Interstitial ordering on the fcc lattice, with a hard core, V₃, V₄ and V₅

The infinite fcc lattice consists of the integer points (x, y, z) with x + y + z even, with metric R² = x² + y² + z². Each site has an occupation n = 0 or 1, and H = Σ V nᵢnⱼ, counting each pair once, with couplings labelled by symmetry class. No two particles may form a pair of class 1 or 2. The particles model guest atoms in the octahedral holes of an fcc host, ignoring any lower symmetry of the host.

class | R² | example | pairs per site
1 | 2 | (0,0,0) to (1,1,0) | 6
2 | 4 | (0,0,0) to (2,0,0) | 3
3 | 6 | (0,0,0) to (2,1,1) | 12
4 | 8 | (0,0,0) to (2,2,0) | 6
5 | 10 | (0,0,0) to (3,1,0) | 12

Bound the least energy per site E₀ at each filling θ from 0 to close packing, for (V₃, V₄, V₅) = (5, −2, 2), (4, 4, −1), (12, 3, 1) and (4, 1, 2).

With spatial averages θ = ⟨n⟩ and P = ⟨nᵢnⱼ⟩, the energy per site is E = 12V₃P₃ + 6V₄P₄ + 12V₅P₅. An inequality that holds in every state of a small cluster can be averaged over all the cluster's symmetry images. That makes it a linear constraint on these moments in any configuration, periodic or not. Below, a, b, c, … are the values on a cluster's sites, in order, and brackets give the classes of their pairs. Coexisting domains of two structures attain the chord between their points (θ, E). Kanamori's method proves a chord to be E₀ by writing E minus the chord as a sum of nonnegative terms.

For (5, −2, 2), E = 60P₃ − 12P₄ + 24P₅. A search of periodic cells suggests these structures, with moments (θ, P₃, P₄, P₅):
I: the empty lattice; (0, 0, 0, 0); E = 0
II: particles only at (0,0,0), with periods (2,2,0), (2,0,2), (0,2,2) (8-site cell); (1/8, 0, 1/8, 0); E = −3/2
III: particles only where 3x + 5y − z ≡ 0 mod 12 (6-site cell); (1/6, 1/18, 1/36, 1/36); E = 11/3

On the 5-site cluster a (1,0,−1), b (1,−1,0), c (0,0,0), d (3,1,0), e (1,0,1) [ab, ac, ae, bc, be, ce excluded; ad, de in class 3; bd in 4; cd in 5], the integer N = a+b+c−d+e has ⟨N⟩ = 3θ and ⟨N²⟩ = 5θ − 4P₃ − 2P₄ − 2P₅, so N(N−1) ≥ 0 gives L₁ = θ − 2P₃ − P₄ − P₅ ≥ 0.
Chord I–II is exact, as E + 12θ = 12L₁ + 84P₃ + 36P₅ ≥ 0.
On the 8-site cluster a (1,0,−1), b (1,−1,0), c (0,0,0), d (2,0,0), e (1,1,0), f (0,−1,1), g (1,0,1), k (0,1,1) [ab, ac, ad, ae, ag, bc, bd, be, bf, bg, cd, ce, cf, cg, ck, de, dg, eg, ek, fg, fk, gk excluded; af, ak, bk, df, dk, ef in 3], N = a+b+c+d+e+f+g+k has ⟨N⟩ = 8θ and ⟨N²⟩ = 8θ + 12P₃, so (N−1)(N−2) ≥ 0 gives L₂ = 1 − 8θ + 6P₃ ≥ 0.
On a (0,0,0), b (2,0,0), c (−1,1,0), d (1,1,0), e (−1,0,1), f (1,0,1), g (0,1,1), k (2,1,1), add these lines, whose means follow the arrows:
  −(a + b + c + d + e + f + g + k) → −8θ
  ak + bg + cf + de → 4P₃
  bc + be + ck + ek → 4P₅
Over 17 allowed states the least sum is −1, so L₃ = 1 − 8θ + 4P₃ + 4P₅ ≥ 0.
Chord II–III is exact, as E − (124θ − 17) = 12L₁ + 8L₂ + 9L₃ ≥ 0.
On the tetrahedron a (0,−1,−1), b (2,0,0), c (1,1,0), d (1,0,1) [bc, bd, cd excluded; ab, ac, ad in 3], N = b+c+d−a has ⟨N⟩ = 2θ and ⟨N²⟩ = 4θ − 6P₃, so N(N−1) ≥ 0 gives L₄ = θ − 3P₃ ≥ 0.
Also 1/6 − θ = (1/6)L₂ + (1/3)L₄, so III is close-packed.

So at chemical potential μ the ground state has θ = 1/8 for −12 < μ < 124. A linear program at fixed θ also bounds E₀, starting from the range that the one-site moment leaves each term alone (Fréchet's inequalities). The table gives its bound at the θ of II and III as larger clusters are admitted, and the worst gap there, relative to |E| = 11/3 of III.

θ | 1/8 | 1/6 | gap
each term alone (Fréchet) | −3/2 | −2 | 155%
plus L on ≤ 4 sites | −3/2 | −2 | 155%
plus L on ≤ 5 sites | −3/2 | −2 | 155%
plus L on ≤ 8 sites | −3/2 | 11/3 | 0

For (4, 4, −1), E = 48P₃ + 24P₄ − 12P₅. The candidates are:
I: θ = 0, E = 0
IV: particles only where 4x − y + 3z ≡ 0 mod 13 (13-site cell); (1/13, 0, 0, 1/52); E = −3/13
V: particles only where 3x − 2y − z ≡ 0 mod 7 (7-site cell); (1/7, 1/28, 0, 1/28); E = 9/7
III: θ = 1/6, E = 3

On a (1,0,−1), b (0,0,0), c (2,0,0), d (1,3,0), e (1,0,1) [ab, ac, ae, bc, be, ce excluded; ad, bd, cd, de in 5], N = a+b+c−d+e has ⟨N⟩ = 3θ and ⟨N²⟩ = 5θ − 8P₅, so N(N−1) ≥ 0 gives L₅ = θ − 4P₅ ≥ 0.
Chord I–IV is exact, as E + 3θ = 3L₅ + 48P₃ + 24P₄ ≥ 0.
On a (1,0,−1), b (0,1,−1), c (2,1,−1), d (1,2,−1), e (0,0,0), f (2,0,0), g (1,1,0), k (0,2,0), l (2,2,0), m (1,0,1), o (0,1,1), p (2,1,1), r (1,2,1), add:
  −(a + b + c + d + e + f + g + k + l + m + o + p + r) → −13θ
  ak + al + ao + ap + bf + bl + bm + br + ce + ck + cm + cr + de + df + do + dp + ep + er + fo + fr + km + kp + lm + lo → 24P₃
  ar + bp + co + dm + el + fk → 6P₄
Over 52 allowed states the least sum is −1, so L₆ = 1 − 13θ + 24P₃ + 6P₄ ≥ 0.
Chord IV–V is exact, as E − (23θ − 2) = 3L₅ + 2L₆ + 12P₄ ≥ 0.
On a (0,0,0), b (2,0,0), c (0,2,0), d (2,2,0), e (1,1,2) [ab, ac, bd, cd excluded; ae, be, ce, de in 3; ad, bc in 4], N = a+b+c+d−e has ⟨N⟩ = 3θ and ⟨N²⟩ = 5θ − 8P₃ + 4P₄, so N(N−1) ≥ 0 gives L₇ = θ − 4P₃ + 2P₄ ≥ 0.
On a (1,0,−1), b (0,1,−1), c (0,0,0), d (3,1,0), e (2,2,0), f (1,3,0), g (1,0,1), k (0,1,1) [ab, ac, ag, bc, bk, cg, ck, de, ef, gk excluded; ad, ae, ak, be, bf, bg, dg, eg, ek, fk in 3; ce, df in 4; af, bd, cd, cf, dk, fg in 5], N = a+b+c−d−e−f+g+k has ⟨N⟩ = 2θ and ⟨N²⟩ = 8θ − 12P₃ − 12P₅, so N(N−1) ≥ 0 gives L₈ = θ − 2P₃ − 2P₅ ≥ 0.
On a (0,0,0), b (2,0,0), c (1,1,0), d (0,2,0), e (2,2,0), f (1,0,1), g (0,1,1), k (2,1,1), l (1,2,1) [ab, ac, ad, af, ag, bc, be, bf, bk, cd, ce, cf, cg, ck, cl, de, dg, dl, ek, el, fg, fk, fl, gk, gl, kl excluded; ak, al, bg, bl, df, dk, ef, eg in 3; ae, bd in 4], N = a+b+c+d+e+f+g+k+l has ⟨N⟩ = 9θ and ⟨N²⟩ = 9θ + 16P₃ + 4P₄, so (N−1)(N−2) ≥ 0 gives L₉ = 1 − 9θ + 8P₃ + 2P₄ ≥ 0.
Chord V–III is exact, as E − (72θ − 9) = 3L₇ + 6L₈ + 9L₉ ≥ 0.
So θ = 1/13 for −3 < μ < 23 and θ = 1/7 for 23 < μ < 72.

For (12, 3, 1), E = 144P₃ + 18P₄ + 12P₅. The candidates are:
I: θ = 0, E = 0
VI: particles only at (0,0,0), with periods (2,2,2), (2,−2,2), (−2,2,2) (16-site cell); (1/16, 0, 0, 0); E = 0
IV: θ = 1/13, E = 3/13
II: θ = 1/8, E = 9/4
III: θ = 1/6, E = 53/6

Chord I–VI is exact, as E = 144P₃ + 18P₄ + 12P₅ ≥ 0.
On a (0,−1,−1), b (−1,0,−1), c (1,0,−1), d (0,1,−1), e (−1,−1,0), f (1,−1,0), g (0,0,0), k (2,0,0), l (−1,1,0), m (1,1,0), o (0,2,0), p (0,−1,1), r (−1,0,1), s (1,0,1), t (0,1,1), u (0,0,2), add:
  −(a + b + c + d + e + f + g + k + l + m + o + p + r + s + t + u) → −16θ
  ak + al + am + ar + as + bf + bm + bo + bp + bt + ce + cl + co + cp + ct + de + df + dk + dr + ds + es + et + eu + fr + ft + fu + kp + kt + lp + ls + lu + mp + mr + mu + or + os → 36P₃
  at + bs + cr + dp + em + fl + ko + ku + ou → 9P₄
  ao + au + bk + bu + cu + du + ek + eo + fo + kl + kr + op → 12P₅
Over 137 allowed states the least sum is −1, so L₁₀ = 1 − 16θ + 36P₃ + 9P₄ + 12P₅ ≥ 0.
Chord VI–IV is exact, as E − (16θ − 1) = L₁₀ + 108P₃ + 9P₄ ≥ 0.
On a (1,0,−1), b (0,1,−1), c (2,1,−1), d (1,2,−1), e (0,0,0), f (2,0,0), g (−1,1,0), k (1,1,0), l (0,2,0), m (2,2,0), o (1,0,1), p (0,1,1), r (2,1,1), s (1,2,1), add:
  −(a + b + c + d + e + f + g + k + l + m + o + p + r + s) → −14θ
  ag + al + am + ap + ar + bf + bm + bo + bs + ce + cl + co + cs + de + df + dg + dp + dr + er + es + fp + fs + go + gs + lo + lr + mo + mp → 28P₃
  as + br + cp + do + em + fl → 6P₄
  cg + fg + gm + gr → 4P₅
Over 71 allowed states the least sum is −1, so L₁₁ = 1 − 14θ + 28P₃ + 6P₄ + 4P₅ ≥ 0.
Chord IV–II is exact, as E − (42θ − 3) = 3L₁₁ + 60P₃ ≥ 0.
On a (1,0,−1), b (0,1,−1), c (1,−1,0), d (0,0,0), e (2,0,0), f (−1,1,0), g (1,1,0), k (0,2,0), l (1,0,1), m (0,1,1), add:
  −(a + b + c + d + e + f + g + k + l + m) → −10θ
  af + ak + am + bc + be + bl + cm + em + fl + kl → 10P₃
  cf + ek → 2P₄
  ck + ef → 2P₅
Over 25 allowed states the least sum is −1, so L₁₂ = 1 − 10θ + 10P₃ + 2P₄ + 2P₅ ≥ 0.
On a (0,1,−1), b (2,1,−1), c (1,−1,0), d (0,0,0), e (2,0,0), f (−1,1,0), g (3,1,0), k (0,2,0), l (2,2,0), m (0,−1,1), o (2,−1,1), p (1,0,1), r (0,1,1), s (2,1,1), t (0,0,2), u (2,0,2), v (1,1,2), add:
  a + b + c + f + g + k + l + v → 8θ
  do + em + ru + st − (ac + ae + ap + bc + bd + bp + fm + fp + ft + go + gp + gu + kp + ks + kv + lp + lr + lv) → −14P₃
  du + et + ms + or − (am + as + bo + br + cf + cg + dl + ek + fv + gv + kt + lu) → −8P₄
  −(at + av + bu + bv + ck + cl + dg + ef + fs + gr + km + lo) → −12P₅
Over 292 allowed states the least sum is 0, so L₁₃ = 4θ − 7P₃ − 4P₄ − 6P₅ ≥ 0.
Chord II–III is exact, as E − (158θ − 35/2) = (5/2)L₂ + 15L₁₂ + 3L₁₃ ≥ 0.
So θ = 1/16 for 0 < μ < 16, θ = 1/13 for 16 < μ < 42 and θ = 1/8 for 42 < μ < 158.

For (4, 1, 2), E = 48P₃ + 6P₄ + 24P₅. The candidates are:
I: θ = 0, E = 0
VI: θ = 1/16, E = 0
II: θ = 1/8, E = 3/4
III: θ = 1/6, E = 7/2

Chord I–VI is exact, as E = 48P₃ + 6P₄ + 24P₅ ≥ 0.
On a cluster of 25 sites, optimized weights (not listed), checked on all 1,276 allowed states, give L₁₄ = 6 − 92θ + 221P₃ + 44P₄ + 66P₅ ≥ 0.
Chord VI–II is not proved: E − (12θ − 24/31) = (6/31)L₁₀ + (3/31)L₁₄ + (609/31)P₃ + (474/31)P₅ ≥ 0 falls 3/124 short, at moments (5/62, 0, 1/31, 0) for which no structure was found.
Chord II–III is exact, as E − (66θ − 15/2) = (9/2)L₃ + 3L₁₂ ≥ 0.
At θ = 1/6 the linear program's bound, with Fréchet's inequalities always kept, drops from 7/2 to 3 without L₃. No other single L matters there.

The searches whose results were kept took 1 s, with candidate clusters and inequalities already listed.